Lowest level of an undecomino with free, repulsive and attractive walls

· A · B
C D E F
G H I J
K · · ·

In the union of these 11 unit squares, a particle has the energy ∫|∇ψ|² + ∮αψ², so that ∂ψ/∂n + αψ = 0 on the boundary. Here α = −0.5 along the left of CGK and the top of B; α = 5 along the top of C and the left of B; and α = 0 (free, or Neumann) on every other wall. Bound the lowest eigenvalue λ, in the continuum, and decide its sign. Also bound s = ∫ψ² over the walls with α = −0.5, for the normalized ground state.

Bounds are rounded outwards (lower ones down, upper ones up). Gaps and the bounds on s come from the printed numbers.

A constant ψ gives λ ≤ (5×2 − 0.5×4)/11 = 8/11. Along a straight run of squares, the energy per unit probability is at least the lowest level of an interval with the same length and end coefficients.

direction | runs | length | α at the ends | level ≥
along x | A | 1 | 0, 0 | 0
along x | B | 1 | 0, 5 | 1.726
along x | CDEF, GHIJ | 4 | −0.5, 0 | −0.267
along x | K | 1 | −0.5, 0 | −0.596
along y | ADH | 3 | 0, 0 | 0
along y | BFJ | 3 | −0.5, 0 | −0.293
along y | CGK | 3 | 0, 5 | 0.241
along y | EI | 2 | 0, 0 | 0

No square's two runs are cheaper than F's, so slicing gives λ ≥ −0.56.

From above, try a piecewise bilinear ψ with these corner values:

 ·  2  2  0  1
 1  2  3  1  1
10  6  4  2  2
16 10  4  3  2
18 14  ·  ·  ·

Summed over A to K, ∫|∇ψ|² = (4 + 4 + 292 + 48 + 30 + 6 + 304 + 136 + 16 + 4 + 208)/6 = 526/3 and ∫ψ² = (184 + 22 + 952 + 528 + 240 + 84 + 4120 + 1360 + 388 + 184 + 7672)/36 = 7867/18. The integral of ψ² is 1496/3 where α = −0.5 and 8/3 where α = 5. So λ ≤ −1092/7867 ≤ −0.1388.

Hersch's method gives each shared edge its own number p, and adds p∫ψ² over that edge to the energy on one side and −p∫ψ² on the other, which changes nothing in total. Each square then separates into intervals with these Robin coefficients at their ends (α at walls), and λ is at least the lowest square's level. The table gives each interval's two coefficients and its ground state, with rounded constants and coordinates measured within the square, and adds up the exact levels, each rounded down.

square | x ends: ground state | y ends: ground state | level ≥
A | (0, 0): 1 | (−0.19, 0): cosh(0.450(1−y)) | −0.203
B | (5, 0): cos(1.31(1−x)) | (−1.06, −0.5): cosh(1.39(1−y) − 0.38) | 1.726 − 1.921 = −0.195
C | (−0.5, 0.1): cosh(0.719(1−x) + 0.14) | (−0.7, 5): sin(0.570(1−y) + 0.11) | −0.517 + 0.324 = −0.193
D | (−0.1, 0.37): cos(0.462x + 0.21) | (−0.47, 0.19): cosh(0.637(1−y) + 0.31) | 0.213 − 0.407 = −0.194
E | (−0.37, 0.58): sinh(0.0656(1−x) + 0.11) | (−0.18, 0): cosh(0.437(1−y)) | −0.005 − 0.192 = −0.197
F | (−0.58, 0): cosh(0.843(1−x)) | (−0.19, 1.06): cos(0.717y + 0.26) | −0.712 + 0.514 = −0.198
G | (−0.5, 0.71): sinh(0.368(1−x) + 0.57) | (−0.45, 0.7): sinh(0.245(1−y) + 0.37) | −0.136 − 0.061 = −0.197
H | (−0.71, 0.51): cosh(0.775(1−x) + 0.79) | (0, 0.47): cos(0.636y) | −0.601 + 0.404 = −0.197
I | (−0.51, 0.34): cosh(0.603(1−x) + 0.64) | (0, 0.18): cos(0.412y) | −0.364 + 0.169 = −0.195
J | (−0.34, 0): cosh(0.618(1−x)) | (0, 0.19): cos(0.423y) | −0.383 + 0.178 = −0.205
K | (−0.5, 0): cosh(0.772(1−x)) | (0, 0.45): cos(0.624y) | −0.596 + 0.389 = −0.207

Hence λ ≥ −0.207, set by K. Subdividing tightens this. Each row below uses the optimal p on its grid for the lower bound, and Rayleigh–Ritz with piecewise biquadratic functions for the upper one. The best trial state's kinetic energy is 0.402. Graded parts grow as 1:3:5:… from both ends.

parts per side | numbers p | functions | lower | upper | gap/kinetic energy | time
1 | 13 | 63 | −0.201 | −0.177 | 6.0% | 5 ms
2 equal | 70 | 213 | −0.191 | −0.180 | 2.7% | 20 ms
4 graded | 316 | 777 | −0.1852 | −0.1822 | 0.75% | 30 ms
8 graded | 1336 | 2961 | −0.18330 | −0.18253 | 0.19% | 90 ms
16 graded | 5488 | 11553 | −0.18278 | −0.18257 | 0.052% | 0.4 s

The attraction pulls λ below zero, which the bilinear trial state is the first to prove.

If α = −0.5 is changed to β, the old ground state shows that the new level is at most −0.18257 + (β + 0.5)s.

β | lower | upper | hence
−0.75 | −0.54090 | −0.54058 | s ≤ 1.44
−0.55 | −0.24627 | −0.24592 | s ≤ 1.28
−0.45 | −0.12398 | −0.12361 | s ≥ 1.17
−0.25 | 0.06394 | 0.06447 | s ≥ 0.986

The best biquadratic trial state has s = 1.22, with 99.9% along the left of CGK and 0.1% along the top of B.